Weighted clusters for the spin-1/2 XXZ model on the triangle-decorated dice lattice, J = (−1, −1, −1), Δ = −2

Spins 1/2 sit on the infinite dice lattice with an extra site joined to both ends of every bond. Its 2D cell has nine sites (A, B1, B2, C1 to C6), and B1(1,0) is B1 shifted by (1,0) cells. Each cell's 18 bonds form three symmetry classes:
class 1, J₁ = −1: A–B1, A–B1(1,0), A–B1(0,1), A–B2, A–B2(−1,0), A–B2(0,−1) (original bonds, making a connected net)
class 2, J₂ = −1: B1–C1, B1–C3(0,−1), B1–C4, B2–C2, B2–C5, B2–C6(0,1) (making three-arm stars)
class 3, J₃ = −1: A–C1(1,0), A–C2, A–C3, A–C4, A–C5(−1,0), A–C6 (making six-arm stars)
H = Σ J (SˣᵢSˣⱼ + SʸᵢSʸⱼ + Δ SᶻᵢSᶻⱼ) counts each bond once, with Δ = −2 and ħ = 1. Bound the ground-state energy per site, e.

Bounds are rounded outwards (lower ones down, upper ones up). Unless stated otherwise, gaps and percentages come from the printed numbers.

Let t₁, t₂, t₃ be the means of ⟨SˣSˣ + SʸSʸ⟩ over each class and z₁, z₂, z₃ those of ⟨SᶻSᶻ⟩ over each class. Then e = −(2/3)t₁ − (2/3)t₂ − (2/3)t₃ + (4/3)z₁ + (4/3)z₂ + (4/3)z₃. One bond splits by its total Sᶻ, with levels −1, 0, 0.5. Term by term, e ≥ −2 × 1 = −2.0000.

Any state bounds e from above. These repeat a unit along the given cell vectors, perhaps with commuting or disjoint gates on top, so that interval arithmetic can evaluate them on the infinite lattice.
optimized unit | repeated by | e ≤
nine unentangled spins | (1,0) (0,1) | −0.5 + 10⁻⁶
nine spins with 18 commuting gates exp(−iθSᶻSᶻ), one a bond, in local axes | (1,0) (0,1) | −0.6874
one 16-site and one 11-site cluster | (1,0) (1,−3) | −0.6387
one 16-site and one 11-site cluster joined by five 4-site and one 3-site gate | (1,0) (1,−3) | −0.6889

For Anderson's cluster bound, spread one cell's total couplings, −6 for t₁, −6 for t₂, −6 for t₃, 12 for z₁, 12 for z₂ and 12 for z₃, over the matching terms in a cluster, to make an operator W. Averaged over its symmetry copies, ⟨W⟩ = 9e in the ground state, so e ≥ λ/9 for its lowest eigenvalue λ. The weights can be tuned, and other terms added with weights that cancel over equivalent places, since neither changes that average. These are six of 49 clusters tried with tuned weights, each the best trade-off of bound and simplicity in its size range, except V, picked as a weaker contrast:
I, A with four of its twelve neighbours: A, C4, B1, C2, B2
II, C1 with its two neighbours and four further sites: C1, A(−1,0), B1, C3(−1,0), C4(−1,0), B1(−1,0), B1(−1,1)
III, C1 with its two neighbours and six further sites: C1, A(−1,0), B1, C4, C3(0,−1), A, A(0,−1), C2(−1,0), C6(−1,0)
IV, C1 with its two neighbours and nine further sites: C1, A(−1,0), B1, C5(−2,0), C2(−1,0), C6(−1,0), B2(−1,0), B2(−1,−1), A, A(0,−1), C4, C3(0,−1)
V, a class-1 hexagon with six of its 34 neighbours: A, B1, A(−1,0), B1(−1,1), A(−1,1), B1(0,1), C1, C3, C4, C1(0,1), C3(−1,0), C4(−1,1)
VI, C1 with its two neighbours and eleven further sites: C1, A(−1,0), B1, C5(−2,0), B2(−2,0), C2(−1,0), C6(−1,0), B2(−1,0), B2(−1,−1), A, A(0,−1), C4, C3(0,−1), B2(0,−1)

The table has certified lower bounds on e, with the number of free weights in brackets. The gap is from a row's best bound to the best trial state's energy, relative to that energy's magnitude, 0.6889.
cluster | sites | bonds by class | equal weights | tuned weights | added pair terms | added four-site terms | gap | seconds
I | 5 | 2+2+2 | −0.9441 | none free | none free | none free | 37% | <0.1
II | 7 | 3+3+3 | −0.9132 | none free | none free | none free | 33% | <0.1
III | 9 | 3+3+5 | −0.8496 | −0.8011 (8) | −0.7962 (18) | not run | 16% | 0.3
IV | 12 | 7+5+6 | −0.8823 | −0.7547 (16) | −0.7493 (34) | not run | 8.8% | 7
V | 12 | 6+6+6 | −0.8625 | none free | none free | not run | 25% | 0.3
VI | 14 | 10+6+6 | −0.9036 | −0.7457 (22) | −0.7413 (56) | not run | 7.6% | 42
On VI, tuned weights close 74% of the gap from −0.9036 and added pair terms 2.0%. The 9 sites of III beat the 12 of V by 0.0663.

Number the sites of III from 1 to 9. Each row's terms share its weight evenly.
for | terms | equal weight | mean in a ground state of that W | tuned weight
t₁ | 2–3 | −2 | 0.172 | −3.3
t₁ | 3–6, 3–7 | −4 | 0.244 | −2.7
t₂ | 1–3 | −2 | 0.322 | −2.2
t₂ | 3–4, 3–5 | −4 | 0.244 | −3.8
t₃ | 1–2 | −1.2 | 0.213 | −0.4
t₃ | 2–8, 2–9 | −2.4 | 0.273 | −6.6
t₃ | 4–6, 5–7 | −2.4 | 0.405 | 1
z₁ | 2–3 | 4 | −0.051 | 5.3
z₁ | 3–6, 3–7 | 8 | −0.039 | 6.7
z₂ | 1–3 | 4 | −0.086 | 4.7
z₂ | 3–4, 3–5 | 8 | −0.039 | 7.3
z₃ | 1–2 | 2.4 | −0.057 | 6.9
z₃ | 2–8, 2–9 | 4.8 | −0.159 | 0.9
z₃ | 4–6, 5–7 | 4.8 | −0.155 | 4.2
Equal weights let z₃ be −0.159 on 2–8 but −0.057 on the equivalent 1–2. Tuning gives these two terms the weights 0.45 and 6.9, and both means become −0.087 in a mixture of the tuned W's lowest states. For total Sᶻ = 1/2, 3/2, 5/2, 7/2, 9/2, W's lowest levels are −7.2102, −7.1065, −6.9188, −3.9103, 9.0000. With these rounded weights, interval Cholesky factorization proves W ≥ −7.2102, so e ≥ −0.8012. The table's −0.8011 comes from a separate certificate, with the weights tuned to seven decimals.

That optimum still tells apart operators that the lattice makes equivalent. Added terms equalize the sets (a), (b) and (c) in turn, each the best of up to four tried, using seven of the ten further free weights.
set | added terms | mean just before its turn | weight
(a) | Sᶻ₁Sᶻ₆, Sᶻ₁Sᶻ₇ | 0.003 | 0.3
(a) | Sᶻ₂Sᶻ₄, Sᶻ₂Sᶻ₅ | 0.017 | 1.03
(a) | Sᶻ₅Sᶻ₆, Sᶻ₄Sᶻ₇ | −0.023 | −0.2
(a) | Sᶻ₆Sᶻ₈, Sᶻ₇Sᶻ₉ | −0.015 | −1.13
(b) | SˣSˣ + SʸSʸ on 2–6, 2–7 | 0.153 | −0.51
(b) | SˣSˣ + SʸSʸ on 6–7 | 0.214 | 0.51
(c) | SˣSˣ + SʸSʸ on 1–6, 1–7 | 0.198 | 1.31
(c) | SˣSˣ + SʸSʸ on 2–4, 2–5 | 0.183 | −1.27
(c) | SˣSˣ + SʸSʸ on 4–7, 5–6 | 0.202 | 0.34
(c) | SˣSˣ + SʸSʸ on 6–8, 7–9 | 0.196 | −0.38
The 14 earlier weights are now −2.14, −3.86, −2.18, −3.82, −0.44, −6.22, 0.66, 7.06, 4.94, 4.82, 7.18, 6.91, 1.82, 3.27. With this rounding, W ≥ −7.1676, so e ≥ −0.7964, a gain of 0.0048. With unrounded weights, the three steps bring 49%, 31% and 20% of the gain. The table's −0.7962 comes from a separate certificate, with all 18 free weights tuned to seven decimals.

The best lower bound is the table's entry for VI with added pair terms, whose certificate isn't printed. So −0.7413 ≤ e ≤ −0.6889, which is 0.1889 to 0.2413 below the unentangled state's −0.5.
uncertified mean | optimum of cluster VI | best trial state | difference × coefficient in e
t₁ | 0.2024 | 0.1835 | 0.0126
t₂ | 0.2912 | 0.2865 | 0.0031
t₃ | 0.2656 | 0.2406 | 0.0167
z₁ | −0.0328 | −0.0194 | 0.0179
z₂ | −0.0832 | −0.0960 | −0.0171
z₃ | −0.0603 | −0.0461 | 0.0189
The last column adds up to 0.0521, which differs from cluster VI's gap of 0.0524 owing to rounding.

Retuning cluster IV, without added terms, at other values of Δ gives these bounds, beside some of its uncertified means:
Δ | e ≥ | z₁ | z₂ | z₃
−3.5 | −0.9545 | −0.04 | −0.10 | −0.07
−3 | −0.8837 | −0.05 | −0.10 | −0.06
−2.5 | −0.8169 | −0.05 | −0.09 | −0.06
−1.5 | −0.6975 | −0.04 | −0.07 | −0.05
−1 | −0.6458 | −0.03 | −0.07 | −0.05
0 | −0.5600 | −0.02 | −0.05 | −0.04
Used as a trial state at another Δ, the original ground state has energy e + (−(2/3)z₁ − (2/3)z₂ − (2/3)z₃)(Δ + 2), which can't be below that row's bound. Since e ≤ −0.6889, Δ = 0 gives (2/3)z₁ + (2/3)z₂ + (2/3)z₃ ≤ (−0.5600 + 0.6889)/(−2) ≤ −0.064 and Δ = −3.5 gives (2/3)z₁ + (2/3)z₂ + (2/3)z₃ ≥ (−0.9545 + 0.6889)/1.5 ≥ −0.178.